Lattice gas on the hyperoctagon lattice, with V₁ and V₃

The infinite hyperoctagon lattice has sites (1,0,−1), (0,0,0), (−1,1,0), (0,−1,1), repeated with periods (2,2,2), (2,−2,2) and (−2,2,2), with metric R² = x² + y² + z². Each site has an occupation n = 0 or 1, and H = Σ V nᵢnⱼ, counting each pair once, with couplings labelled by symmetry class.

class | R² | example | pairs per site
1 | 2 | (0,0,0) to (−1,1,0) | 3/2
3 | 10 | (0,0,0) to (3,1,0) | 3

Bound the least energy per site E₀ at each density θ from 0 to 1/3, for (V₁, V₃) = (20, −9).

With spatial averages θ = ⟨n⟩ and P = ⟨nᵢnⱼ⟩, the energy per site is E = (3/2)V₁P₁ + 3V₃P₃. An inequality that holds in every state of a small cluster can be averaged over all the cluster's symmetry images. That makes it a linear constraint on these moments in any configuration, periodic or not. Below, a, b, c, … are the values on a cluster's sites, in order, and brackets give the classes of their pairs. Coexisting domains of two structures attain the chord between their points (θ, E). Kanamori's method proves a chord to be E₀ by writing E minus the chord as a sum of nonnegative terms.

For (20, −9), E = 30P₁ − 27P₃. A search of periodic cells suggests these structures, with moments (θ, P₁, P₃):
I: the empty lattice; (0, 0, 0); E = 0
II: particles only at (3,1,0), (0,−1,1), (−1,2,1), with periods (2,2,2), (4,0,−4), (0,4,−4) (12-site cell, space group P3₁21); (1/4, 0, 1/6); E = −9/2
III: particles only at (0,4,−4), (0,−1,−3), (−1,2,−3), (1,−1,−2), (2,2,−2), (1,4,−1), (0,0,0), (3,1,0), (0,−1,1), (−1,2,1), (1,3,2), (1,0,3), (−2,1,3), (0,0,4), (3,1,4), (0,3,5), (1,−1,6), (2,2,6), (1,0,7), (−2,1,7), with periods (4,4,0), (4,−4,0), (0,0,12) (48-site cell, space group P4₃22); (5/12, 1/18, 5/18); E = −35/6

On the tetrahedron a (0,3,1), b (0,0,0), c (3,1,0), d (3,2,1) [cd in class 1; ab, bc, da in 3], one of a = b, b = c, c ≠ d, d = a must fail. Their failure rates obey 3(2θ − 2P₃) + (1 − 2θ + 2P₁) ≥ 1, or L₁ = 2θ + P₁ − 3P₃ ≥ 0.
Chord I–II is exact, as E + 18θ = 9L₁ + 21P₁ ≥ 0.
On the 10-site cluster a (1,−1,−2), b (1,0,−1), c (2,1,−1), d (0,0,0), e (−1,1,0), f (3,1,0), g (−1,2,1), k (3,2,1), l (0,3,1), m (2,2,2), add these lines, whose means follow the arrows:
  3(l + m) + c + d − 2(a + b) → 4θ
  3(cf + de + eg + fk + gl + km) + 2(ab + bc + bd) → 24P₁
  −3(ce + cm + df + dl + gm + kl) → −18P₃
  2(ac + ad) − cd − 3lm → 0, in a further class 2, with R² = 6
Over 2¹⁰ states the least sum is −2, so L₂ = 1 + 2θ + 12P₁ − 9P₃ ≥ 0.
On a (1,0,−1), b (2,1,−1), c (0,0,0), d (4,0,0), e (3,1,0), f (4,−1,1), g (3,2,1), k (0,3,1), l (4,3,1), m (1,−1,2), o (2,2,2), p (1,3,2), r (1,0,3), s (2,1,3), add:
  4(c + m) + 2(e + o) + a + f + k + r − g → 15θ
  3(ab + ac + be + mr + os + rs) + 2(de + op) + df + eg + gl + go + kp → 27P₁
  −(ad + dl + fg + gk + lp + pr) − 3(ce + ck + fm + mo) − 4(am + bo + cr + es) → −34P₃
  bc + bd + ef + el + ko + lo + ms + ps − 4(cm + eo) → 0, in class 2
  bf + ks − (do + ep) → 0, in a further class 4, with R² = 12
  co + em − (bk + fs) → 0, in a further class 4′, with R² = 12
  af + cg + gm + kr − (ak + bp + ds + fr) → 0, in a further class 5, with R² = 14
Over 2¹⁴ states the least sum is −2, so L₃ = 2 + 15θ + 27P₁ − 34P₃ ≥ 0.
On a cluster of 14 sites, optimized weights (not listed), checked on all 2¹⁴ states, give L₄ = 10 + 22θ + 95P₁ − 87P₃ ≥ 0.
Chord II–III is not proved: E − (−8θ − 2509/967) = (1321/967)L₂ + (234/967)L₃ + (72/967)L₄ ≥ 0 falls 183/1934 short, at moments (391/967, 65/967, 281/967) for which no structure was found.

A linear program at fixed θ also bounds E₀, starting from the range that the one-site moment leaves each term alone (Fréchet's inequalities). The table gives its bound at the θ of II as larger clusters are admitted, and the gap there, relative to the 75/16 by which II beats a random arrangement with the same θ, which has E = 3/16.

θ | 1/4 | gap
each term alone (Fréchet) | −27/4 | 48%
plus L on ≤ 4 sites | −9/2 | 0
plus L on ≤ 10 sites | −9/2 | 0
plus L on ≤ 14 sites | −9/2 | 0

The searches whose results were kept took 1 s.